Free energy of the three-state Potts antiferromagnet on the dual martini lattice with two types of bond

The infinite dual martini lattice has sites A and B in each cell (x,y). With a bare letter meaning cell 0, the bonds of type 1 are the translates of A–A(1,0), A–A(0,1), A–B, A–B(−1,0) and A–B(0,−1); those of type 2 are the translates of A–A(1,−1). Each site has one of the colours a, b, c, and δᵢⱼ is 1 for equal colours and 0 otherwise. The Boltzmann weight has a factor (2/3)^δᵢⱼ for each bond of type 1 and (1/8)^δᵢⱼ for each bond of type 2. Z sums these weights on a box of N sites with free boundaries. Bound p = lim (ln Z)/N, which is −βf per site.

Bounds are rounded outwards (lower ones down, upper ones up). Gaps and percentages come from the printed numbers.

Label sublattices by y mod 2, and give the states a, b, c independent probabilities (1/19, 13/19, 5/19) on A₀; (13/20, 1/20, 3/10) on A₁; (4/11, 3/11, 4/11) on B₀; (2/7, 5/14, 5/14) on B₁. By Gibbs–Bogoliubov, p is at least any state's entropy plus its mean log weight, here 0.9351 + 0.8217 ln(2/3) + (7/95) ln(1/8), so p ≥ 0.4487.

Order the sites by y, then x, then letter, and write the weight as a product of one factor W per site, which depends on that site and on a few earlier ones, its shield. Summing over the last site turns its W into a number R(shield), and so on backwards, so each site multiplies Z by between min R and max R. Moving a positive factor from some sites in one W to their translates in another leaves p unchanged, and can make R more even. Each site is numbered 0, and its shield 1, 2, … is the first k of its list, but always includes those before the semicolon, with which it interacts.
A: B(−1,0), A(−1,0), A(1,−1), B(0,−1), A(0,−1); A(2,−1), B(1,−1), A(3,−1)
B: A; A(2,−1), A(1,−1), B(1,−1), A(3,−1), A(−1,0), B(2,−1), B(−1,0)
Shield states are listed up to permuting the colours.

With nothing moved, only the sites that interact with site 0 matter.
A: W = (2/3)^(δ₀₁ + δ₀₂ + δ₀₄ + δ₀₅) · (1/8)^δ₀₃. The 41 sums run from R(aabcc) = 2×4/9 + 1/8 = 73/72 to R(aaaaa) = 2/81 + 2 = 164/81.
B: W = (2/3)^δ₀₁, and R = 2/3 + 2 = 8/3 always.
Hence 73/72 × 8/3 ≤ e^(2p) ≤ 164/81 × 8/3, and 0.497 ≤ p ≤ 0.844.

At k = 1, move factors from 3,4 of A to 0,1 of A; 3,5 of A to 0,2 of A and 4,5 of A to 0,1 of B.
A: W = (2/3)^(δ₀₁ + δ₀₂ + δ₀₄ + δ₀₅) · (1/8)^δ₀₃ · (7/6)^(δ₀₁ + δ₀₂ − δ₃₄ − δ₃₅) · (25/26)^δ₄₅. The 41 sums run from R(aabcc) = 0.582 + 0.120 + 0.427 = 1.129 to R(aaaab) = 0.0432 + 0.5714 + 0.8571 ≈ 1.472.
B: W = (2/3)^δ₀₁ · (26/25)^δ₀₁, and R = 52/75 + 2 = 202/75 always.
Hence, rounding outwards, 1.129 × 202/75 ≤ e^(2p) ≤ 1.472 × 202/75, and 0.556 ≤ p ≤ 0.689.

At k = 2, move factors from 3,4 of A to 0,1 of A; 3,5 of A to 0,2 of A; 1,3 of A to 0,2 of B; 4,5 of A to 0,1 of B and 2,3 of A to 1,2 of B.
A: W = (2/3)^(δ₀₁ + δ₀₂ + δ₀₄ + δ₀₅) · (1/8)^δ₀₃ · (8/7)^(δ₀₁ − δ₁₃ − δ₃₄) · (6/5)^(δ₀₂ − δ₃₅) · (19/20)^δ₄₅ · (38/39)^δ₂₃. The 41 sums run from R(abacc) = 0.0792 + 0.6650 + 0.3694 ≈ 1.114 to R(abbba) = 0.4330 + 0.0568 + 0.8526 ≈ 1.342.
B: W = (2/3)^δ₀₁ · (8/7)^δ₀₂ · (20/19)^δ₀₁ · (39/38)^δ₁₂, so R(aa) = 0.8231 + 2×1.0263 ≈ 2.876, R(ab) = 0.702 + 1.143 + 1 = 2.845.
Hence, rounding outwards, 1.113 × 2.844 ≤ e^(2p) ≤ 1.343 × 2.876, and 0.576 ≤ p ≤ 0.676.

Next, arbitrary moved factors are optimized for each side separately, the lower one by a local search. The upper bound is then the Markov entropy decomposition, which replaces the entropy per site by that of a site given its shield. Gaps are relative to Δ = p − 0.4142, the gain over uniformly random states, which is 0.200 at the midpoint of the best bounds.
k | shield states | p ≥ | p ≤ | gap/Δ | time
1 | 42 | 0.572 | 0.651 | 40% | 0.1 s
2 | 43 | 0.588 | 0.651 | 32% | 0.1 s
3 | 46 | 0.588 | 0.651 | 32% | 0.1 s
4 | 55 | 0.592 | 0.644 | 26% | 0.1 s
5 | 82 | 0.592 | 0.644 | 26% | 0.1 s
6 | 244 | 0.604 | 0.626 | 11% | 0.2 s
7 | 730 | 0.608 | 0.620 | 6.0% | 0.5 s
8 | 2,188 | 0.6094 | 0.6187 | 4.7% | 2 s

Adding A(2,−1) for A and A(−1,0) for B at k = 6 divides the gap by 2.4, while adding A(3,−1) for B at k = 5 doesn't change it to the digits shown. The Bethe approximation, 0.6317, lies 6.5% of Δ above the best upper bound. At k = 6, the upper bound is 0.844 with nothing moved, no better with one-site factors, 0.634 with pairs and 0.626 with triples, as with all factors.

The local distribution that attains the k = 8 upper bound has, uncertified, ⟨δᵢⱼ⟩ = 0.276 on type 1 and ⟨δᵢⱼ⟩ = 0.063 on type 2, against 0.329 and 0.147 in the product state. With the weight (1/8)^(δᵢⱼ) changed to w^(δᵢⱼ), the bounds on p are these.
w | product state ≥ | k = 6 ≥ | k = 6 ≤
1/15 | 0.416 | 0.589 | 0.611
1/10 | 0.434 | 0.598 | 0.620
1/8 | 0.448 | 0.604 | 0.626
1/6 | 0.473 | 0.615 | 0.637
1/5 | 0.494 | 0.623 | 0.645
1/3 | 0.577 | 0.655 | 0.677